Glauber dynamics of the Ising antiferromagnet in a field on the Lieb lattice

Every site of the Lieb lattice (each corner site has 4 neighbours; each edge site has 2 neighbours) has a spin + or −. A configuration's weight has a factor 2/5 per bond with equal spins and 2 per +. At rate 1 each site is redrawn given the rest. Bound the generator's least nonzero decay rate Δ, for all large periodic systems whose sides are multiples of 6 cells.

All bounds and ranges are rounded outwards (lower limits down, upper ones up). The percentage width comes from the printed bounds.

Dobrushin's bound. A one-site difference between two coupled copies heals at rate 1. It spreads to a neighbour no faster than its influence, the total variation by which it changes that neighbour's law. So Δ ≥ 1 − Σ influence. Throughout, outside neighbours are treated as independent, even if shared or adjacent, which only adds cases. A site's law, as one neighbour (the partner) changes, with one row for each value of its odds:
other neighbours | odds +:− without the partner | P(+) if the partner is +, − | influence
corner site:
+++ | 16:125 | 32/657, 8/33 | 1400/7227
++− | 4:5 | 8/33, 2/3 | 14/33
+−− | 5:1 | 2/3, 25/27 | 7/27
−−− | 125:4 | 25/27, 625/633 | 350/5697
edge site:
+ | 4:5 | 8/33, 2/3 | 14/33
− | 5:1 | 2/3, 25/27 | 7/27
Here weighting corner and edge sites 7:5 multiplies each term by the neighbour's weight over the site's, and 1 − max((20/7)·14/33, (14/5)·14/33) is −7/33, so it fails.

Pairs. Minus the generator is a sum H of projectors hₓ = 1 − (conditional average over site x), which commute unless adjacent, so H² ≥ H + Σ{h,h′} over bonds. Also {h,h′} ≥ −c(th + h′/t) for any t > 0, with c the two sites' maximal correlation given the rest. The largest distinct values:
their odds without each other | joint weights | c²
4:5, 4:5 | [[16,50], [50,25]] | 2100²/(66·75·66·75) = 196/1089
So the largest c equals the largest influence, and this gains nothing on Dobrushin.

The coefficient of h may depend on the other sites, which h leaves alone. An exact check shows {h,h′} + ah + a′h′ ≥ 0 with these a, listed by the site's odds without its partner, for partner +, −:
corner site: 16:125 → 0.2465, 0.0872; 4:5 → 0.2997, 0.3156; 5:1 → 0.1775, 0.3183; 125:4 → 0.0312, 0.2465
edge site: 4:5 → 0.493, 0.6508; 5:1 → 0.3352, 0.493
Over its bonds, a site's a add up, for example, to 4·0.2465 = 0.986 amid ++++ (corner); 0.0872 + 3·0.2997 = 0.9863 amid +++− (corner); 2·0.3156 + 2·0.1775 = 0.9862 amid ++−− (corner); 3·0.3183 + 0.0312 = 0.9861 amid +−−− (corner); 2·0.493 = 0.986 amid ++ (edge); 0.6508 + 0.3352 = 0.986 amid +− (edge); 2·0.493 = 0.986 amid −− (edge). The largest possible sum is 0.9863, so Δ ≥ 0.0137.

Clusters. A semidefinite program shares the products in H² among the bonds and the connected sets of k sites, so that each set's Σb{h,h′} + Σah is ≥ 0 for every boundary. Then Δ ≥ 1 − Σa, summed over the sets that contain a site.
k | shapes | boundary cases | Δ ≥ (each a constant) | Δ ≥ (each a depends on the neighbours) | unknowns in the latter | seconds
2 | 1 | 8 | fails (≈ −0.20) | 0.0140 | 12 | 0.01
3 | 2 | 27 | fails (≈ −0.051) | 0.0666 | 40 | 0.06
4 | 2 | 40 | 0.00318 | 0.0873 | 60 | 0.4
5 | 4 | 88 | 0.0644 | 0.0976 | 110 | 5
Without the positive products of non-neighbours, k = 5 gives 0.0467.

Upper bound. Δ ≤ ⟨H²⟩/⟨H⟩ for any test function. Take Σεₓuₓ, with u = 1, −1 on +, − and ε alternating in sign, of size 3:2 on corner and edge sites. With dₓ = hₓuₓ, the ratio is 1 + 2Σ_bonds Re(ε*ε′)⟨dd′⟩/Σ_sites |ε|²⟨d²⟩. Each average lies between its extremes over all boundary conditions of a surrounding patch:
patch | ⟨d²⟩ corner | ⟨d²⟩ edge | ⟨dd′⟩ | Δ ≤
6 sites (0.01 s) | 0.389 to 0.567 | 0.408 to 0.825 | 0.107 to 0.237 | 0.562
10 sites (0.01 s) | 0.419 to 0.556 | 0.462 to 0.734 | 0.122 to 0.203 | 0.462
14 sites (0.03 s) | 0.435 to 0.549 | 0.481 to 0.731 | 0.129 to 0.2 | 0.427
20 sites (1 s) | 0.456 to 0.532 | 0.501 to 0.717 | 0.136 to 0.195 | 0.380
Per cell, the last is 1 + (−48·0.136)/(9·0.532 + 8·0.717). So 0.0976 ≤ Δ ≤ 0.380, a width of 74% of the upper bound.